Driven two-mode Jaynes–Cummings model: bounds on ⟨σz⟩

A doublet (σz = ±1, σ₊ = σ₋† = |↑⟩⟨↓|) couples to untruncated oscillators a and b. In units of a's quantum,
H = a†a + b†b + 2.5σz + 0.6(abσ₊ + a†b†σ₋) + 0.25(σ₊ + σ₋).
Enclose ⟨σz⟩ in the lowest of the states that H connects to |0,0,↓⟩ (no quanta in a, none in b).

Bounds are rounded outwards (lower ones down, upper ones up), and pivots are rounded down. Widths come from the printed numbers.

abσ₊ annihilates |0,0,↓⟩, and σ₊ and a†b†σ₋ alternately generate |0,0,↓⟩, |0,0,↑⟩, |1,1,↓⟩, |1,1,↑⟩, |2,2,↓⟩, …. In this chain d(n) = ⟨n|H|n⟩ and β(n) = ⟨n−1|H|n⟩², counting sites from 0.
|j,j,↓⟩: d(2j) = j + j − 2.5 = 2j − 2.5, β(2j) = 0.36j².
|j,j,↑⟩: d(2j+1) = j + j + 2.5 = 2j + 2.5, β(2j+1) = 0.0625.
Thus d = −2.5, 2.5, −0.5, 4.5, 1.5, 6.5, 3.5, 8.5, … and β = 0, 0.0625, 0.36, 0.0625, 1.44, 0.0625, 3.24, 0.0625, ….

The lowest state is a trial state for H + εσz, whose lowest level therefore obeys E(ε) ≤ E(0) + ε⟨σz⟩. So E(0) is needed from above, and E(±ε) from below. The state ψ = (100, −5, 2) has Σψ² = 10029 and Σdψ² = −25000 + 62.5 − 2 = −24939.5, and the links subtract 2(500√0.0625 + 10√0.36) ≥ 262, so ⟨H⟩ ≤ (−24939.5 − 262)/10029 ≤ −2.5128. Its own value of σz, (−10000 + 25 − 4)/10029 ≈ −0.995, is no bound.

For ε = 0.05, d(2j) = 2j − 2.55 and d(2j+1) = 2j + 2.55. For any weight q > 0, a link can lower the energy by at most qψ(n)² + (β/q)ψ(n−1)², by a completed square. So H ≥ diag R, with R(n) = d(n) − q(n) − β(n+1)/q(n+1) and q(0) = 0. The weights q(2j) = 1.6j and q(2j+1) = 6.25 give
R(2j) = 2j − 2.55 − 1.6j − 0.01 = 0.4j − 2.56,
R(2j+1) = 2j + 2.55 − 6.25 − 0.225(j+1) = 1.775j − 3.925.
Beyond site 3, R(n) ≥ R(4) = −1.76 ≥ x = −2.5628, so there the pivots of H − x, eliminated inwards by p(n) = d(n) − x − β(n+1)/p(n+1), are at least q(n). From q(4) = 3.2, rounding down:
p(3): 7.1128 − 1.44/3.2 → 6.6628
p(2): 2.0128 − 0.0625/6.6628 → 2.0034
p(1): 5.1128 − 0.36/2.0034 → 4.9331
p(0): 0.0128 − 0.0625/4.9331 → 0.0001
All are positive, so E(0.05) ≥ −2.5628.

For ε = −0.05, d(2j) = 2j − 2.45 and d(2j+1) = 2j + 2.45. The same q gives R(2j) = 0.4j − 2.46 and R(2j+1) = 1.775j − 4.025. Beyond site 3, R(n) ≥ R(4) = −1.66 ≥ x = −2.4634, and from q(4) = 3.2:
p(3): 6.9134 − 1.44/3.2 → 6.4634
p(2): 2.0134 − 0.0625/6.4634 → 2.0037
p(1): 4.9134 − 0.36/2.0037 → 4.7337
p(0): 0.0134 − 0.0625/4.7337 → 0.0001
So E(−0.05) ≥ −2.4634.

Hence ⟨σz⟩ ≥ (−2.5628 + 2.5128)/0.05 = −1 (which is trivial) and ⟨σz⟩ ≤ (−2.5128 + 2.4634)/0.05 = −0.988. With more digits in the energies:
last site kept | ε | lower | upper | width/range of σz
1 | ±0.1 | −1.001 | −0.988 | 0.0065
1 | ±0.01 | −1.06 | −0.93 | 0.065
1 | ±0.001 | −1.58 | −0.41 | 0.59
3 | ±0.1 | −0.99488 | −0.99443 | 2.3e-4
3 | ±0.01 | −0.994701 | −0.994627 | 3.7e-5
3 | ±0.001 | −0.99482 | −0.99451 | 1.6e-4
5 | ±0.1 | −0.99488 | −0.99443 | 2.3e-4
5 | ±0.01 | −0.994686 | −0.994641 | 2.3e-5
5 | ±0.001 | −0.9946663 | −0.9946616 | 2.4e-6

The curvature −E″(0) ≈ 0.0044 adds about 0.0044|ε| to the width at small ε, while errors in the energies are divided by |ε|. From the row with last site 5 and ε = ±0.001, −0.9946663 ≤ ⟨σz⟩ ≤ −0.9946616.